Ising model on the breathing pyrochlore lattice, with J₁, J₂ and J₄′

The infinite breathing pyrochlore lattice has sites (0,0,0), (2,2,0), (2,0,2), (0,2,2), repeated with periods (5,5,0), (5,0,5) and (0,5,5), with metric R² = x² + y² + z². Each site has a spin σ = ±1, and H = Σ J σᵢσⱼ, counting each pair once, with couplings labelled by symmetry class.

class | R² | example | pairs per site
1 | 8 | (0,0,0) to (2,2,0) | 3/2
2 | 18 | (−3,−3,0) to (0,0,0) | 3/2
4′ | 50 | (0,0,0) to (5,5,0) | 3

Bound the ground-state energy per site, E₀, for (J₁, J₂, J₄′) = (5, 3, 1), (4, −3, 2), (−4, 2, 1), (12, 1, 4) and (2, 1, 1).

With spatial averages C = ⟨σᵢσⱼ⟩, the energy per site is E = (3/2)J₁C₁ + (3/2)J₂C₂ + 3J₄′C₄′. An inequality that holds in every state of a small cluster can be averaged over all the cluster's symmetry images. That makes it a linear constraint on these moments in any configuration, periodic or not. Below, a, b, c, … are the values on a cluster's sites, in order, and brackets give the classes of their pairs. Each step adds a constraint that the last optimum violates, and minimizes E again. The steps were picked from a wider search, with the final certificate known.

For (5, 3, 1), E = (15/2)C₁ + (9/2)C₂ + 3C₄′. Term by term, E ≥ −15 at the moments (C₁, C₂, C₄′) = (−1, −1, −1).
On the straight row a (−3,−3,0), b (0,0,0), c (2,2,0) [bc in class 1; ab in 2; ac in 4′], ⟨(a+b+c)²⟩ = 3 + 2C₁ + 2C₂ + 2C₄′ ≥ 1, as the sum is odd, so L₁ = 1 + C₁ + C₂ + C₄′ ≥ 0. It was −2 at the last optimum; now linear programming gives E ≥ −9 at (−1, −1, 1).
On the equilateral triangle a (0,0,0), b (2,2,0), c (2,0,2) [all pairs in class 1], (a+b+c)² ≥ 1 gives L₂ = 1 + 3C₁ ≥ 0. It was −2; now E ≥ −6 at (−1/3, −1, 1/3).
On (−3,0,−3), (−3,−3,0), (0,0,0) [all pairs in class 2], (a+b+c)² ≥ 1 gives L₃ = 1 + 3C₂ ≥ 0. It was −2; now E ≥ −5 at (−1/3, −1/3, −1/3).
The certificate is E + 5 = 3L₁ + (3/2)L₂ + (1/2)L₃, in which no term is negative. From above, a search of periodic cells suggests σ = −1 only where 2x + y ≡ 0, 1, 2, 9 mod 10 (8-site cell). Per cell 8 of 12, 8 of 12 and 16 of 24 pairs are antiparallel, which matches the optimum, so E₀ = −5.
Relative to the ordering energy (a uniformly random configuration’s energy minus this one’s), 5, the gap went 200%, 80%, 20%, 0, and dropping one constraint reopens it to 40% (L₁), 60% (L₂) or 20% (L₃). For general couplings the multipliers are 3J₄′ on L₁, (J₁ − 2J₄′)/2 on L₂ and (J₂ − 2J₄′)/2 on L₃. Varying J₂ alone, the proof holds for J₂ ≥ 2.

For (4, −3, 2), E = 6C₁ − (9/2)C₂ + 6C₄′. With L₁ to L₃, E ≥ −25/2 at (−1/3, 1, −1).
On the sites of L₁, (a−b+c)² ≥ 1 gives L₄ = 1 − C₁ − C₂ + C₄′ ≥ 0. It was −2/3; now E ≥ −19/2 at (−1/3, 1/3, −1).
On a (5,2,−3), b (5,5,0), c (0,0,0), d (0,2,2) [cd in 1; ab in 2; bc, da in 4′], one of a = b, b ≠ c, c ≠ d, d ≠ a must fail. Their failure rates obey (1 − C₂)/2 + 2(1 + C₄′)/2 + (1 + C₁)/2 ≥ 1, or L₅ = 2 + C₁ − C₂ + 2C₄′ ≥ 0. It was −2/3; now E ≥ −17/2 at (−1/3, 1, −1/3).
The certificate is E + 17/2 = L₂ + 3L₅ + (3/2)(1 − C₂). Take σ = −1 only where y ≡ 0, 7 mod 10 (8-site cell). Per cell 8 of 12, 0 of 12 and 16 of 24 pairs are antiparallel, which matches the optimum, so E₀ = −17/2.
Relative to the ordering energy, 17/2, the gap went 47%, 12%, 0, and dropping one constraint reopens it to 24% (L₂) or 12% (L₅). The simpler choice of σ = −1 only where y ≡ 2 mod 5 (4-site cell) has moments (−1/3, −1/3, 1), so the certificate's nonzero terms are L₅ = 4 and 1 − C₂ = 4/3, and it lies 3·4 + (3/2)·(4/3) = 14 above the lower bound.

For (−4, 2, 1), E = −6C₁ + 3C₂ + 3C₄′. With L₁ to L₅, E ≥ −8 at (1, −1/3, −1/3).
The certificate is E + 8 = 2L₃ + 3L₄ + 3(1 − C₁). Take σ = −1 only where y ≡ 0 mod 2 (8-site cell). Per cell 0 of 12, 8 of 12 and 16 of 24 pairs are antiparallel, which matches the optimum, so E₀ = −8.
Relative to the ordering energy, 8, dropping one constraint reopens the gap to 50% (L₃) or 25% (L₄). As C₄′ = −1/3 + (1/3)L₃ + L₄ − (1 − C₁), any configuration within ε of E₀ has −1/3 − (1/3)ε ≤ C₄′ ≤ −1/3 + (1/3)ε.

For (12, 1, 4), E = 18C₁ + (3/2)C₂ + 12C₄′. With L₁ to L₅, E ≥ −91/6 at (−1/3, 1/9, −7/9).
On a (−3,0,−3), b (−3,−3,0), c (0,0,0), d (2,2,0), e (2,0,2), f (0,2,2), add these lines, whose means follow the arrows:
  2(cd + ce + cf + de + df + ef) → 12C₁
  ac + bc − 4ab → −2C₂
  3(ae + bd) → 6C₄′
  af + bf − (ad + be) → 0, in a further class 3, with R² = 38
Over 2⁶ states the least sum is −8, so L₆ = 4 + 6C₁ − C₂ + 3C₄′ ≥ 0. It was −4/9; now E ≥ −369/26 at (−3/13, 1/13, −11/13).
On a (−5,0,−5), b (−3,0,−3), c (−5,2,−3), d (0,0,0), e (−5,5,0), f (2,0,2), g (0,2,2), k (−3,5,2), l (−5,7,2), add:
  ab + ac + bc + df + dg + ek + el + fg + kl → 9C₁
  bd + ce + gk → 3C₂
  ad + ae + bf + cl + fk + gl → 6C₄′
Over 2⁹ states the least sum is −6, so L₇ = 2 + 3C₁ + C₂ + 2C₄′ ≥ 0. It was −4/13; now E ≥ −105/8 at (−1/4, 1/4, −3/4).
The certificate is E + 105/8 = (27/32)L₅ + (9/8)L₆ + (111/32)L₇. Take σ = −1 only at (−3,0,−3), (2,5,−3), (−3,−3,0), (0,0,0), (−8,2,0), (−5,5,0), (−8,0,2), (0,2,2), (−3,5,2), (5,7,2), (0,−5,5), (2,−3,5), (−5,0,5), (−3,2,5), (5,2,7), (2,5,7), with periods (10,10,0), (10,0,10), (0,10,10) (32-site cell). Per cell 30 of 48, 18 of 48 and 84 of 96 pairs are antiparallel, which matches the optimum, so E₀ = −105/8.
Relative to the ordering energy, 105/8, the gap went 16%, 8.1%, 0, and dropping one constraint reopens it to 1.5% (L₅), 2.9% (L₆) or 8.1% (L₇). The simpler choice of σ = −1 only at (−3,0,−3), (5,2,−3), (−3,−3,0), (0,0,0), (−8,2,0), (5,5,0), (5,−3,2), (−8,0,2), (0,2,2), (−3,5,2), (5,0,5), (−3,2,5), with periods (10,5,−5), (10,−5,5), (5,10,5) (24-site cell) has moments (−1/3, 1/3, −5/9), so the certificate's nonzero terms are L₅ = 2/9 and L₇ = 2/9, and it lies (27/32)·(2/9) + (111/32)·(2/9) = 23/24 above the lower bound.

For (2, 1, 1), E = 3C₁ + (3/2)C₂ + 3C₄′. With L₁ to L₇, E ≥ −3 at (0, 0, −1).
The certificate is E + 3 = (3/2)L₁ + (3/8)L₅ + (3/8)L₇. Take σ = −1 only at (0,0,0), (2,2,0), (−5,5,0), (−3,7,0), (2,0,2), (0,2,2), (7,5,2), (5,7,2), (0,−5,5), (−5,0,5), (7,2,5), (2,7,5), (0,−3,7), (−3,0,7), (5,2,7), (2,5,7), with periods (10,10,0), (10,0,10), (0,10,10) (32-site cell). Per cell 24 of 48, 24 of 48 and 96 of 96 pairs are antiparallel, which matches the optimum, so E₀ = −3.
Relative to the ordering energy, 3, dropping one constraint reopens the gap to 5.6% (L₁) or 3.8% (L₇). Dropping just L₅ costs nothing. For general couplings the multipliers are (3J₂ + 6J₄′ − 3J₁)/2 on L₁, (12J₄′ − 3J₁ − 3J₂)/8 on L₅ and (9J₁ − 3J₂ − 12J₄′)/8 on L₇. Varying J₂ alone, the proof holds for 0 ≤ J₂ ≤ 2. Above 2 the structure is beaten by σ = −1 only where 2x + y ≡ 0, 1, 2, 9 mod 10 (8-site cell), with moments (−1/3, −1/3, −1/3).

The searches whose results were kept took 0.9 s.